6 particles with the Gaussian core exp(−2r²) in a periodic 3D cell

6 identical classical particles lie in a periodic cell of volume 6, which is a cube. They and their images interact by v(r) = exp(−2r²). Enclose e₀, the least value of the energy per particle e.

Bounds, including those on the frustration, are rounded outwards (lower ones down, upper ones up). Gaps come from the printed bounds.

The edges are 1.817, 1.817, 1.817, and the wave exp(2πik·x) with indices (n₁ n₂ n₃) has k² = q/3.302, where q = n₁² + n₂² + n₃². Take Ewald's split v = s + w with w = v and s = 0, as this Gaussian is wide, and let a hat denote the Fourier transform. Then e = b + ½ Σ s(r) + ½ Σ m ŵ(k). The first sum is over a particle's partners and images, averaged over particles, and the second over k ≠ 0, with m = |Σ exp(2πik·x)|²/36. The constant is b = [ŵ(0) − w(0)]/2 = 0.48435. Both sums are nonnegative, so e₀ ≥ 0.4843.

A Bravais lattice fits if its reciprocal basis has integer indices with determinant ±6. The best found are:
basis | q | first three r (partners) | ½ Σ m ŵ | e, at most
(1 −1 −1) (1 1 −1) (1 0 2) | 3, 3, 5 | 0.857 (2), 1.133 (4), 1.285 (4) | 0.0511 | 0.5355
(1 −1 0) (1 0 2) (2 1 0) | 2, 5, 5 | 0.909 (4), 1.049 (2), 1.388 (4) | 0.1039 | 0.5883
(1 0 1) (0 2 0) (1 −1 −2) | 2, 4, 6 | 0.857 (2), 1.004 (4), 1.354 (4) | 0.1056 | 0.5900
(1 0 1) (0 2 0) (1 0 −2) | 2, 4, 5 | 0.857 (2), 0.909 (2), 1.249 (4) | 0.1069 | 0.5913
The best of 304 numerical descents is lower by 1.7×10⁻⁶ (before rounding). Its fractional coordinates are about (0 0 0), (0.25 0.75 0.5), (0.33 0.33 0), (0.58 0.08 0.5), (0.67 0.67 0), (0.92 0.42 0.5). A particle's nearest partners average 2 at 0.86, 2 at 1.11, 4 at 1.19 and 4 at 1.35, and its verified energy gives e₀ ≤ 0.5355.

Following Delsarte and Yudin, move a function g(x) = Σ g_k cos(2πk·x)/6 from the first sum to the second. Both stay nonnegative if g lies below s summed over images and g_k ≥ −ŵ(k), and the bound rises by [g₀ − g(0)]/2. Linear programs find g, and Taylor bounds on boxes prove the inequality. Gaps are relative to the 0.0512 between b and the upper bound. Unused waves have g_k = 0, so their ½ Σ m ŵ is dropped, which is listed for the best trial on the same scale. The relaxed (dual) optimum can give an unused wave an impossible m ≤ −0.002, and the first with k² < 5.5 is named.
q up to | waves | lower bound | gap | dropped | violated | seconds
1 | 6 | no gain | – | 100% | – | 0.06
2 | 18 | no gain | – | 100% | – | 0.07
4 | 32 | 0.5169 | 36% | 3.2% | m(2 2 1) = −0.088 | 0.3
8 | 92 | 0.5213 | 28% | under 0.1% | m(2 2 1) = −0.071 | 0.09
12 | 178 | 0.5218 | 27% | under 0.1% | – | 0.2
16 | 256 | no gain | – | under 0.1% | – | 0.1
So 0.5218 ≤ e₀ ≤ 0.5355.

Some waves of the best certificate, with m averaged over those related by symmetry (uncertified; 0 means zero within the solvers' tolerance):
indices | number | q | k | ŵ | ŵ + g_k | m, relaxed | m, trial
(1 0 0) | 6 | 1 | 0.550 | 0.442 | 0.355 | 0 | 0
(1 1 0) | 12 | 2 | 0.778 | 0.0991 | 0.0538 | 0 | 5×10⁻⁶
(1 1 1) | 8 | 3 | 0.953 | 0.0222 | 0 | 0.33 | 0.50
(2 0 0) | 6 | 4 | 1.101 | 0.00499 | 0 | 0.25 | 0.33
(2 1 0) | 24 | 5 | 1.231 | 0.00112 | 0 | 0.25 | 0.083
(2 1 1) | 24 | 6 | 1.348 | 0.000251 | 0 | 0.25 | 0.17
(2 2 0) | 12 | 8 | 1.557 | 1.26×10⁻⁵ | 0.00099 | 0 | 0.17
(2 2 1) | 24 | 9 | 1.651 | 2.84×10⁻⁶ | 0.00051 | 0 | 0.17
(3 0 0) | 6 | 9 | 1.651 | 2.84×10⁻⁶ | 0.00021 | 0 | 0.34
Over all waves, and from unrounded values, the trial's ½ Σ (ŵ + g_k) m is 16% of the gap, with 7% from (2 2 1), and its pairs' s − g is the rest.

The infinite bcc crystal has e = 0.5079. This cell provably frustrates it, by between 0.013 and 0.028 per particle.